The equation of state of the Kondo lattice model on the triangular tube

Spin-½ electrons move on an infinite one-dimensional lattice with sites A, B and C in each cell. Each site i also has a localized spin ½, labelled i′. Each cell's bonds, with the far end's cell offset in brackets, are of two types:
  α (legs): A–A(1), B–B(1), C–C(1), with t = 1
  β (rungs): A–B, A–C, B–C, with t = 1.5
Each site has four bonds.

  H = −Σ_bonds t T_ij + Σ_sites J_K S_i·S_i′,

with T_ij = Σ_σ (c†_iσ c_jσ + h.c.), n_i = n_i↑ + n_i↓ and S_i the spin at i. Here J_K = −8. Let e(n) be the ground-state energy per site at n electrons per site. What do bounds on it prove about the chemical potential, the charge gap at n = 5/3 and phase separation?

Bounds are rounded outwards (lower ones down, upper ones up), the lines' intercepts down and trial values Φ up; a tiny safety margin can shift even round values. Percentages come from the printed numbers.

Lower bounds come from Anderson's argument. In a symmetry-averaged state equivalent terms have equal means, so one cell of H − μ Σ n_i has the same mean as any cluster operator h with the same total coefficient for each type of term. That mean is at least the lowest level of h over all particle numbers. All sites are equivalent. The coefficients are optimized on the sites A0 B0 A1, and then on A0 A1 B1 C1 A2, there with T_ij and S_i·S_j allowed on further pairs, in 2 s a point. Sites are named by position, so B1 is site B of cell 1. Upper bounds are from matrix-product states of bond dimension up to 56. The gap between the two is given relative to the energy that the upper bound gains over uncorrelated sites, filled at random so as to minimize just the on-site terms.

At n = 5/3, with sites numbered from 1 as listed, the coefficients on three sites, at μ = 5.03, round to
  h = −3 T_13 − 4.5 T_12 − 7.42 S_1·S_1′ − 8.11 S_2·S_2′ − 8.47 S_3·S_3′ − 7.38 n_1 − 4.56 n_2 − 3.15 n_3.
With 0, 1, 2, … electrons the lowest levels are about 0.00, −13.35, −24.01, −29.42, −32.141, −32.150, −30.18. The proved minimum gives e ≥ [−32.1501 + 5.03 × 5]/3 ≥ −2.334.

The table's other lower bounds, including all those on 5 sites, come from separate certificates that are not shown. Unless stated otherwise, what follows uses the better lower bound in each row. Each certificate holds at every density, as a line of slope μ below e(n).
n | lower bound, 3 sites | lower bound, 5 sites | upper bound | uncorrelated sites | gap | the better bound's line
1/6 | −1.167 | −1.167 | −1.051 | −0.333 | 16% | −0.001 − 7n
1/3 | −2.334 | −2.070 | −1.861 | −0.667 | 18% | −0.408 − 4.988n
2/3 | −3.895 | −3.113 | −2.745 | −1.333 | 26% | −1.801 − 1.969n
1 | −4.391 | −3.390 | −2.973 | −2.000 | 43% | −3.707 + 0.317n
4/3 | −3.895 | −2.930 | −2.676 | −1.333 | 19% | −6.378 + 2.586n
5/3 | −2.334 | −1.760 | −1.590 | −0.667 | 18% | −8.329 + 3.941n
11/6 | −1.167 | −0.917 | −0.879 | −0.333 | 7.0% | −11.001 + 5.5n
Exactly, e(0) = 0 and e(2) = 0.

Since e is convex, its slopes on either side of n lie between those of any chords to a lower and a higher density. The best chords give:
  n = 1/6: μ ≥ (−1.167 − 0)/(1/6) ≥ −7.01 and μ ≤ (−1.861 + 1.167)/(1/6) ≤ −4.16
  n = 1/3: μ ≥ (−2.070 + 1.051)/(1/6) ≥ −6.12 and μ ≤ (−2.745 + 2.070)/(1/3) ≤ −2.02
  n = 2/3: μ ≥ (−3.113 + 1.861)/(1/3) ≥ −3.76 and μ ≤ (−2.973 + 3.113)/(1/3) ≤ 0.42
  n = 1: μ ≥ (−3.390 + 2.745)/(1/3) ≥ −1.94 and μ ≤ (−2.676 + 3.390)/(1/3) ≤ 2.15
  n = 4/3: μ ≥ (−2.930 + 2.973)/(1/3) ≥ 0.12 and μ ≤ (−1.590 + 2.930)/(1/3) ≤ 4.02
  n = 5/3: μ ≥ (−1.760 + 2.676)/(1/3) ≥ 2.74 and μ ≤ (0 + 1.760)/(1/3) ≤ 5.28
  n = 11/6: μ ≥ (−0.917 + 1.590)/(1/6) ≥ 4.03 and μ ≤ (0 + 0.917)/(1/6) ≤ 5.51
The charge gap at n = 5/3, the jump of the slope, is at most 5.28 − 2.74 = 2.54. Chords cannot show that it is positive.

If two densities coexist, e is linear between them. That rules out these pairs, and any that enclose them:
  0 and 1/3: mixed with weights 1/2 and 1/2, they have energy at least −1.035, but e(1/6) ≤ −1.051;
  1/6 and 2/3: mixed with weights 2/3 and 1/3, they have energy at least −1.816, but e(1/3) ≤ −1.861;
  1/3 and 1: mixed with weights 1/2 and 1/2, they have energy at least −2.730, but e(2/3) ≤ −2.745;
  1 and 5/3: mixed with weights 1/2 and 1/2, they have energy at least −2.575, but e(4/3) ≤ −2.676;
  4/3 and 11/6: mixed with weights 1/3 and 2/3, they have energy at least −1.588, but e(5/3) ≤ −1.590.

At a given μ the density minimizes e − μn. A line a + sn and a trial value Φ of e − μn then require a + (s − μ)n ≤ Φ.
  At μ = −4.5 the state with n = 1/3 reaches −0.361, so n ≥ (−0.361 + 0.001)/(−7 + 4.5) ≥ 0.14 and n ≤ (−0.361 + 1.801)/(−1.969 + 4.5) ≤ 0.57.
  At μ = −2 the state with n = 2/3 reaches −1.411, so n ≥ (−1.411 + 0.408)/(−4.988 + 2) ≥ 0.33 and n ≤ (−1.411 + 3.707)/(0.317 + 2) ≤ 1.00.
  At μ = 0.5 the state with n = 1 reaches −3.473, so n ≥ (−3.473 + 1.801)/(−1.969 − 0.5) ≥ 0.67 and n ≤ (−3.473 + 6.378)/(2.586 − 0.5) ≤ 1.40.
  At μ = 3 the state with n = 4/3 reaches −6.676, so n ≥ (−6.676 + 3.707)/(0.317 − 3) ≥ 1.10 and n ≤ (−6.676 + 11.001)/(5.5 − 3) ≤ 1.73.